Lowest energy at 3 flux quanta per cell in a rectangular lattice with plane group p2gg

A spinless charge in the infinite plane has H = (−i∇ − A)² + V, with

V = 2.5 C₁ + C₂
C₁ = sin 2x sin y
C₂ = sin x sin 2y

The coordinates are the phases bᵢ·r of the cell's reciprocal basis, so ∇² = ∂x² + 2∂y², with energies in units of ħ²b₁²/2m. Reciprocal vectors G = (h, j) have integer entries, and |G|² = h² + 2j². Lengths are in units of 1/b₁. The field B = curl A is uniform, and B times the cell's area is 2π × 3. Bound the bottom E₀ of the spectrum.

Bounds are rounded outwards (lower ones down, upper ones up) unless marked ≈, and the factors exp(−X/2) and √(1 − exp(−X)) below are rounded up. Percentages come from the printed numbers.

The cell's area is 4π²/√2, so B ≈ 0.67524, and without V the Landau levels are (2n + 1)B. Term by term V ≥ −(2.5×1 + 1×1) = −3.5, and subdividing the cell proves V ≥ v = −2.83. Hence E₀ ≥ B + v ≥ −2.155. By the diamagnetic inequality, E₀ is also at least its value with no field, which plane waves put above −0.286. To mix the two, let K = (−i∇ − A)² ≥ B and write H = 0.4K + (0.6K + V). The bracket is at least the bottom of −0.6∇² + V, which plane waves put above −0.468. So E₀ ≥ 0.4B − 0.468 ≥ −0.198, better than either.

Let P project on the lowest Landau level. It turns a wave exp(iG·r) into exp(−X/2) times a unitary, with X = |G|²/2B. These are the waves of V and V²:

wave | G² | sum of coefficients' sizes ≤ | X | exp(−X/2) ≤
C₁ | 6 | 1 | 4.44 | 0.109
C₂ | 9 | 1 | 6.66 | 0.036
C₃ = cos x cos y | 3 | 1 | 2.22 | 0.330
C₄ = cos 2x | 4 | 1 | 2.96 | 0.228
C₅ = cos 2y | 8 | 1 | 5.92 | 0.052
C₆ = cos 3x cos y | 11 | 1 | 8.145 | 0.018
C₇ = cos 4x | 16 | 1 | 11.8 | 0.003
C₈ = cos x cos 3y | 19 | 1 | 14.1 | 0.001
C₉ = cos 4x cos 2y | 24 | 1 | 17.8 | 0.001
C₁₀ = cos 3x cos 3y | 27 | 1 | 20.0 | 0.001
C₁₁ = cos 4y | 32 | 1 | 23.7 | 0.001
C₁₂ = cos 2x cos 4y | 36 | 1 | 26.7 | 0.001

So ‖PVP‖ ≤ 2.5×0.109 + 1×0.036 = 0.3085. Each wave leaks out of the level with amplitude √(1 − exp(−X)), so the squared coupling to higher levels is at most (2.5×0.995 + 1×1)² ≤ 12.17. It's also at most ‖PV²P‖, and
V² = 1.8125 + 1.25 C₃ − 0.25 C₄ − 1.5625 C₅ − 1.25 C₆ − 1.5625 C₇ − 1.25 C₈ + 1.5625 C₉ + 1.25 C₁₀ − 0.25 C₁₁ + 0.25 C₁₂
makes that at most 1.8125 + 1.25×0.33 + 0.25×0.228 + 1.5625×0.052 + 1.25×0.018 + 1.5625×0.003 + 1.25×0.001 + 1.5625×0.001 + 1.25×0.001 + 0.25×0.001 + 0.25×0.001 ≤ 2.40. The two blocks of H are at least B − 0.3085 ≥ 0.3667 and 3B + v ≥ −0.8043. The 2×2 matrix with that diagonal and squared coupling 2.4 gives E₀ ≥ −1.875, which is no improvement. From above, the level's Gaussian state damps each wave by exp(−X). Centred at (1/6, 3/2)π, where C₁ ≈ −0.87 and C₂ ≈ 0, it gives E₀ ≤ 0.650.

The unitaries for (1, 0) and (0, 1) commute up to exp(±2πi × 1/3), so they reduce to 3×3 clock and shift matrices, times phases exp(iθ₁) and exp(iθ₂). Now let P keep N levels. At each θ, Ritz's method gives an upper bound. Any E < (2N + 1)B + v is a lower one if no eigenvalue falls below it on subtracting [PV²P − (PVP)²]/[(2N + 1)B + v − E] (Schur). The best state's energy is stationary in θ, so a grid of half-spacing δ misses it by at most ½Σ|V(G)|(|h| + |j|)²δ² ≈ 15.8δ², an allowance that the lower bounds include.

N | (2N + 1)B + v | E₀ ≥ | E₀ ≤ | width/(B − E₀) | allowance for θ | time
1 | −0.80 | −1.756 | 0.485 | 450% | 0.053 | 0.3 s
2 | 0.55 | −0.867 | 0.428 | 260% | 0.0059 | 2.7 s
4 | 3.25 | −0.067 | 0.346 | 83% | 0.0059 | 3.0 s
8 | 8.65 | 0.157 | 0.203 | 9.2% | 0.0059 | 4.7 s
20 | 24.85 | 0.1708 | 0.1772 | 1.3% | 0.0059 | 9.8 s

So 0.1708 ≤ E₀ ≤ 0.1772, and the lattice lowers the energy by between 0.4980 and 0.5045. The table's percentages take B − E₀ as 0.4980. At other fields:

flux quanta | B | E₀ | B − E₀
0 | 0 | [−0.286, −0.285] | [0.285, 0.286]
2 | 0.4502 | [0.032, 0.048] | [0.402, 0.419]
3 | 0.67524 | [0.1708, 0.1772] | [0.4980, 0.5045]
6 | 1.3505 | [0.561, 0.564] | [0.786, 0.790]